Beyond T2 with three-electron density matrices: cyclopropanone (C₃H₄O), (6e, 6o)

The model geometry is C2v, with these bond lengths in Å: C1–O 1.19; C1–C2, C1–C3 1.46; C2–C3 1.54; C2–H1, C2–H2, C3–H3, C3–H4 1.08. Angle: H1–C2–C3 118°. Dihedrals: C1–C2–C3–H3 −108°, O–C1–C2–C3 180°. H is the Coulomb Hamiltonian of 6 electrons in the 6 natural orbitals of a ¹A₁ CASSCF/cc-pVDZ solution, with 12 inner orbitals (6 a₁, 1 a₂, 1 b₁, 4 b₂) kept full. This finite model is defined by its integrals in double precision, and its lower bounds say nothing about the continuum.

Orbitals (C2v labels; main atomic weights):
1 (a₁): σ(C1–O); O 2p 52%, C1 2p 21%
2 (a₁): σ(C2–C3); C2/C3 2p 76%, O 2p 12%
3 (b₁): π(C1–O); O 2p 65%, C1 2p 34%
4 (b₁): π*(C1–O); C1 2p 59%, O 2p 33%
5 (b₂): σ*(C2–C3); C2/C3 2p 72%, C2/C3 2s 23%
6 (a₁): σ*(C1–O); C1 2s 30%, O 2p 23%, C1 2p 22%, non-valence 10%

The determinant Φ with occupations |222000⟩ lies at −190.7382 hartree. E is H's lowest singlet eigenvalue, in millihartree (mEh) from there, and −E will be called the correlation energy. How much of the gap that the two-electron conditions leave do the four three-electron conditions close, and which of them matter?

Energy bounds are rounded outwards (lower ones down, upper ones up). The gaps and percentages that follow come from the printed numbers, and are rounded up where marked ≤.

⟨H⟩ is linear in the one- and two-electron density matrices (the moments), so its minimum under conditions that every state obeys is a lower bound, here certified in interval arithmetic. The minimizing moments are called the optimum. With annihilators a, occupations n = a†a and their total N, ⟨B†B⟩ ≥ 0 for any linear combination B of monomials aa (D), a†a† (Q) or a†a (G). For aaa (T1) or a†aa (T2), the three-electron terms cancel in ⟨B†B + BB†⟩ ≥ 0. The moments are spin-invariant, and obey the sum rules ⟨X(N − 6)⟩ = ⟨XS_z⟩ = 0 for X = 1 or a†a.

Full CI (56 ¹A₁ functions) gives a state Ψ with the leading weights |222000⟩ 0.950, |220200⟩ 0.023, |121101⟩ 0.0087, |202020⟩ 0.0082, |112020⟩ 0.0026, |022002⟩ 0.0025. Ψ proves E ≤ −88.1292 and is numerically exact, so a lower bound's gap to that is its own slack. With two-electron moments alone:
conditions | E ≥ | gap | gap over −E | seconds
DQG | −89.886 | 1.7568 | 2.0% | 0.2
DQG+T1 | −88.859 | 0.7298 | 0.83% | 0.3
DQG+T1+T2 | −88.1700 | 0.0408 | 0.046% | 1.1

T1 and T2 each ask only that a sum of two squares be positive. With three-electron moments as further unknowns, each square can be held positive alone: ⟨B†B⟩ ≥ 0 for B of type aaa (D3) and a†a†a† (Q3), which add up to T1, and a†aa (E3) and a†a†a (F3), which add up to T2. The sum rules, now also with X = a†a†aa, tie the 20 electron triples to the 15 pairs. The unknowns grow from 135 to 895, and the new conditions are matrices of these sizes, by spatial symmetry.
operators | a₁ | a₂ | b₁ | b₂
D3, Q3, spin 1/2 | 23 | 12 | 22 | 13
D3, Q3, spin 3/2 | 4 | 6 | 6 | 4
E3, F3, spin 1/2 | 72 | 36 | 68 | 40
E3, F3, spin 3/2 | 27 | 18 | 28 | 17

Each line below adds some of them to DQG+T1+T2. An eigenvalue is the least value of a condition's mean square over B with coefficients of norm 1, and the last column has those below −10⁻⁵ of the conditions left out, at the optimum found. That optimum is uncertified. Its three-electron moments do not enter ⟨H⟩ and need not be unique, so one violated inequality can sometimes be mended at no cost, even where the whole condition cannot.
added | E ≥ | gap over −E | share of the DQG+T1+T2 gap closed | seconds | eigenvalues
D3 and Q3 | −88.1699 | 0.046% | 0.2% | 3.0 | E3 −0.0011, F3 −0.0013
E3 | −88.1295 | 0.00034% | 99.3% | 2.7 | Q3 −0.00003, F3 −0.00005
F3 | −88.1296 | 0.00045% | 99.0% | 2.6 | D3 −0.00010, E3 −0.00015
E3 and F3 | −88.1293 | ≤ 0.00012% | 99.8% | 3.5 | –
all four | −88.1293 | ≤ 0.00012% | 99.8% | 3.1 | –

With D3 and Q3, the optimum violates F3, for example on orbitals 1 [σ(C1–O)], 3 [π(C1–O)], 4 [π*(C1–O)] and 6 [σ*(C1–O)]. Take B₁ = a†₄↓a†₆↑a₃↓, B₂ = a†₄↑a†₆↑a₃↑ and B₃ = a†₁↓a†₆↑a₆↓.
rounded mean of | Ψ | optimum
B₁†B₁ = n₃↓(1−n₄↓)(1−n₆↑) = n₃↓ − n₃↓n₄↓ − n₃↓n₆↑ + n₃↓n₄↓n₆↑ | 0.96488 | 0.96472
B₂†B₂ = n₃↑(1−n₄↑)(1−n₆↑) | 0.96281 | 0.96263
B₃†B₃ = (1−n₁↓)(1−n₆↑)n₆↓ | 0.00402 | 0.00394
B₁†B₂ = −(1−n₆↑)a†₃↓a†₄↑a₄↓a₃↑ | 0.00230 | 0.00205
B₁†B₃ = −(1−n₆↑)a†₁↓a†₃↓a₆↓a₄↓ | −0.03310 | −0.03318
B₂†B₃ = −(1−n₆↑)a†₁↓a†₃↑a₆↓a₄↑ | −0.05242 | −0.05281
For B = 2B₁ + 3B₂ + 52B₃, the last column gives ⟨B†B⟩ = 4×0.96472 + 9×0.96263 + 2704×0.00394 + 12×0.00205 − 208×0.03318 − 312×0.05281 = −0.17725, against 0.18265 in Ψ. T2 lets this pass, because the optimum's ⟨BB†⟩ is about 13, which makes up for it. Imposing this 3×3 block alone gains next to nothing.

The optima can be compared with Ψ. In this selection, n with no arrow counts both spins, and S is an orbital's spin.
rounded mean of | Ψ | all four | DQG+T1+T2 | DQG
n₁ | 1.981 | 1.981 | 1.981 | 1.980
n₂ | 1.977 | 1.977 | 1.976 | 1.976
n₃ | 1.942 | 1.942 | 1.942 | 1.938
n₄ | 0.058 | 0.058 | 0.058 | 0.062
n₅ | 0.023 | 0.023 | 0.023 | 0.023
n₆ | 0.020 | 0.020 | 0.020 | 0.021
a†₄↑a†₄↓a₃↓a₃↑ | −0.150 | −0.150 | −0.150 | −0.154
a†₅↑a†₅↓a₂↓a₂↑ | −0.091 | −0.091 | −0.092 | −0.092
a†₆↑a†₆↓a₁↓a₁↑ | −0.052 | −0.052 | −0.052 | −0.055
S₃·S₄ | −0.007 | −0.007 | −0.007 | −0.006
S₁·S₆ | −0.005 | −0.005 | −0.005 | −0.005

So −88.1293 ≤ E ≤ −88.1292. The three-electron conditions close the gap to 0.0001 mEh, for 2.8 times the run time.